Positive operators on three qubits: is AB + BA ≥ 0?

X, Y, Z are Pauli matrices, and a string is a product of them. Show that A and B are nonnegative, and decide whether AB + BA ≥ 0, as it would be for numbers.
  (a) A = 6 − 4X₁ − Z₃ − Y₁Y₃; B = 9 + X₁ + 4Z₂X₃ − 4Y₂Y₃
  (b) A = 6 − 3X₁ − Z₃ + 4Y₁Y₃; B = 6 − X₁ + Z₂X₃ + 3Y₂Y₃
  (c) A = 7 + X₁ + Z₃ + 4Y₁Y₃; B = 8 − 4X₁ + 3Z₂X₃ − Y₂Y₃
  (d) A = 6 + 2X₁ + 2Z₃ − Y₁Y₃; B = 8 − 3X₁ − 4Z₂X₃ + Y₂Y₃

Bounds are rounded outwards (lower ones down, upper ones up).

(a) A sum Σ aP of mutually anticommuting strings squares to Σ a², so it is at least −√(Σ a²). Splitting the terms into such groups,
  −4X₁ − Y₁Y₃ ≥ −√(16 + 1) = −√17
  −Z₃ ≥ −1
and A ≥ 5 − √17 ≥ 0.87. Likewise
  X₁ + 4Z₂X₃ − 4Y₂Y₃ ≥ −9 (term by term)
and B ≥ 0. If A and B commuted, that would settle it. But AB − BA = −8iZ₂Y₃ − 8iY₂X₃ + 2iZ₁Y₃ + 8iY₁Z₂Z₃.

Anticommuting pairs drop out of the symmetric product: AB + BA = 100 − 32X₁Z₂X₃ + 32X₁Y₂Y₃ − 60X₁ − 2X₁Z₃ − 18Z₃ + 8Y₁Y₂ − 18Y₁Y₃ + 48Z₂X₃ − 48Y₂Y₃. The question is whether M = AB + BA = 100 + 2H is nonnegative, where H = −16X₁Z₂X₃ + 16X₁Y₂Y₃ − 30X₁ − X₁Z₃ − 9Z₃ + 4Y₁Y₂ − 9Y₁Y₃ + 24Z₂X₃ − 24Y₂Y₃.

Take the state (unnormalized, with Z = 1 on ↑):
  3|↑↑↑⟩ − 5|↑↑↓⟩ − 6|↑↓↑⟩ − 3|↑↓↓⟩ − 6|↓↑↑⟩ + 3|↓↑↓⟩ + 3|↓↓↑⟩ + 5|↓↓↓⟩ on sites 1, 2 and 3, with ⟨X₁⟩ = ⟨Z₂X₃⟩ = ⟨X₁Y₂Y₃⟩ = −66/79, ⟨Z₃⟩ = 11/79, ⟨X₁Z₃⟩ = −6/79, ⟨Y₁Y₂⟩ = 43/79, ⟨Y₁Y₃⟩ = 42/79, ⟨Y₂Y₃⟩ = ⟨X₁Z₂X₃⟩ = 78/79
This gives ⟨H⟩ = −16·(78/79) + 16·(−66/79) − 30·(−66/79) + 6/79 − 9·(11/79) + 4·(43/79) − 9·(42/79) + 24·(−66/79) − 24·(78/79) = −4079/79 ≤ −51.6329. Then ⟨M⟩ = 100 + 2·(−4079/79) = −258/79 ≤ −3.2658, so the inequality is false. M's least eigenvalue (uncertified) is about −3.436.

(b) Grouping the terms,
  −3X₁ + 4Y₁Y₃ ≥ −√(9 + 16) = −5
  −Z₃ ≥ −1
and A ≥ 0. Likewise
  −X₁ + Z₂X₃ + 3Y₂Y₃ ≥ −5 (term by term)
and B ≥ 1. But AB − BA = −2iZ₂Y₃ + 6iY₂X₃ + 8iZ₁Y₃ − 8iY₁Z₂Z₃.

Now AB + BA = 78 − 6X₁Z₂X₃ − 18X₁Y₂Y₃ − 48X₁ + 2X₁Z₃ − 12Z₃ + 24Y₁Y₂ + 48Y₁Y₃ + 12Z₂X₃ + 36Y₂Y₃. The question is whether M = AB + BA = 78 + 2H is nonnegative, where H = −3X₁Z₂X₃ − 9X₁Y₂Y₃ − 24X₁ + X₁Z₃ − 6Z₃ + 12Y₁Y₂ + 24Y₁Y₃ + 6Z₂X₃ + 18Y₂Y₃.

Take the state:
  3|↑↑↑⟩ − 3|↑↑↓⟩ + 4|↑↓↑⟩ + |↑↓↓⟩ + 4|↓↑↑⟩ − |↓↑↓⟩ + 3|↓↓↑⟩ + 3|↓↓↓⟩ on sites 1, 2 and 3, with ⟨X₁⟩ = 6/7, ⟨Z₃⟩ = ⟨Y₁Y₂⟩ = 3/7, ⟨X₁Z₃⟩ = 18/35, ⟨Y₁Y₃⟩ = −18/35, ⟨Y₂Y₃⟩ = ⟨X₁Z₂X₃⟩ = −6/7, ⟨Z₂X₃⟩ = ⟨X₁Y₂Y₃⟩ = −26/35
This gives ⟨H⟩ = −3·(−6/7) − 9·(−26/35) − 24·(6/7) + 18/35 − 6·(3/7) + 12·(3/7) + 24·(−18/35) + 6·(−26/35) + 18·(−6/7) = −1416/35 ≤ −40.4571. Then ⟨M⟩ = 78 + 2·(−1416/35) = −102/35 ≤ −2.9142, so the inequality is false. M's least eigenvalue is about −3.066.

(c) Grouping the terms,
  Z₃ + 4Y₁Y₃ ≥ −√(1 + 16) = −√17
  X₁ ≥ −1
and A ≥ 6 − √17 ≥ 1.87. Likewise
  −4X₁ + 3Z₂X₃ − Y₂Y₃ ≥ −8 (term by term)
and B ≥ 0. But AB − BA = 6iZ₂Y₃ + 2iY₂X₃ + 32iZ₁Y₃ − 24iY₁Z₂Z₃.

Now AB + BA = 104 + 6X₁Z₂X₃ − 2X₁Y₂Y₃ − 40X₁ − 8X₁Z₃ + 16Z₃ − 8Y₁Y₂ + 64Y₁Y₃ + 42Z₂X₃ − 14Y₂Y₃. The question is whether M = AB + BA = 104 + 2H is nonnegative, where H = 3X₁Z₂X₃ − X₁Y₂Y₃ − 20X₁ − 4X₁Z₃ + 8Z₃ − 4Y₁Y₂ + 32Y₁Y₃ + 21Z₂X₃ − 7Y₂Y₃.

Take the state:
  3|↑↑↑⟩ − 6|↑↑↓⟩ − 5|↑↓↑⟩ − 3|↑↓↓⟩ + 5|↓↑↑⟩ − 3|↓↑↓⟩ − 3|↓↓↑⟩ − 6|↓↓↓⟩ on sites 1, 2 and 3, with ⟨X₁⟩ = ⟨X₁Y₂Y₃⟩ = 66/79, ⟨Z₃⟩ = −11/79, ⟨X₁Z₃⟩ = −6/79, ⟨Y₁Y₂⟩ = −43/79, ⟨Y₁Y₃⟩ = −42/79, ⟨Y₂Y₃⟩ = 78/79, ⟨Z₂X₃⟩ = −66/79, ⟨X₁Z₂X₃⟩ = −78/79
This gives ⟨H⟩ = 3·(−78/79) − 66/79 − 20·(66/79) − 4·(−6/79) + 8·(−11/79) − 4·(−43/79) + 32·(−42/79) + 21·(−66/79) − 7·(78/79) = −4788/79 ≤ −60.6075. Then ⟨M⟩ = 104 + 2·(−4788/79) = −1360/79 ≤ −17.2151, so the inequality is false. M's least eigenvalue is about −17.459.

(d) Grouping the terms,
  2Z₃ − Y₁Y₃ ≥ −√(4 + 1) = −√5
  2X₁ ≥ −2
and A ≥ 4 − √5 ≥ 1.76. Likewise
  −3X₁ − 4Z₂X₃ + Y₂Y₃ ≥ −8 (term by term)
and B ≥ 0. But AB − BA = −16iZ₂Y₃ − 4iY₂X₃ − 6iZ₁Y₃ − 8iY₁Z₂Z₃.

Now AB + BA = 84 − 16X₁Z₂X₃ + 4X₁Y₂Y₃ − 4X₁ − 12X₁Z₃ + 32Z₃ − 2Y₁Y₂ − 16Y₁Y₃ − 48Z₂X₃ + 12Y₂Y₃. The question is whether M = AB + BA = 84 + 2H is nonnegative, where H = −8X₁Z₂X₃ + 2X₁Y₂Y₃ − 2X₁ − 6X₁Z₃ + 16Z₃ − Y₁Y₂ − 8Y₁Y₃ − 24Z₂X₃ + 6Y₂Y₃.

Take the state:
  4|↑↑↑⟩ + 7|↑↑↓⟩ − 5|↑↓↑⟩ + 5|↑↓↓⟩ + 5|↓↑↑⟩ + 5|↓↑↓⟩ − 4|↓↓↑⟩ + 7|↓↓↓⟩ on sites 1, 2 and 3, with ⟨X₁⟩ = ⟨X₁Z₂X₃⟩ = 22/23, ⟨Z₃⟩ = ⟨Y₁Y₂⟩ = −33/115, ⟨X₁Z₃⟩ = −6/23, ⟨Y₁Y₃⟩ = 6/23, ⟨Y₂Y₃⟩ = −22/23, ⟨Z₂X₃⟩ = 106/115, ⟨X₁Y₂Y₃⟩ = −106/115
This gives ⟨H⟩ = −8·(22/23) + 2·(−106/115) − 2·(22/23) − 6·(−6/23) + 16·(−33/115) + 33/115 − 8·(6/23) − 24·(106/115) + 6·(−22/23) = −5071/115 ≤ −44.0956. Then ⟨M⟩ = 84 + 2·(−5071/115) = −482/115 ≤ −4.1913, so the inequality is false. M's least eigenvalue is about −4.313.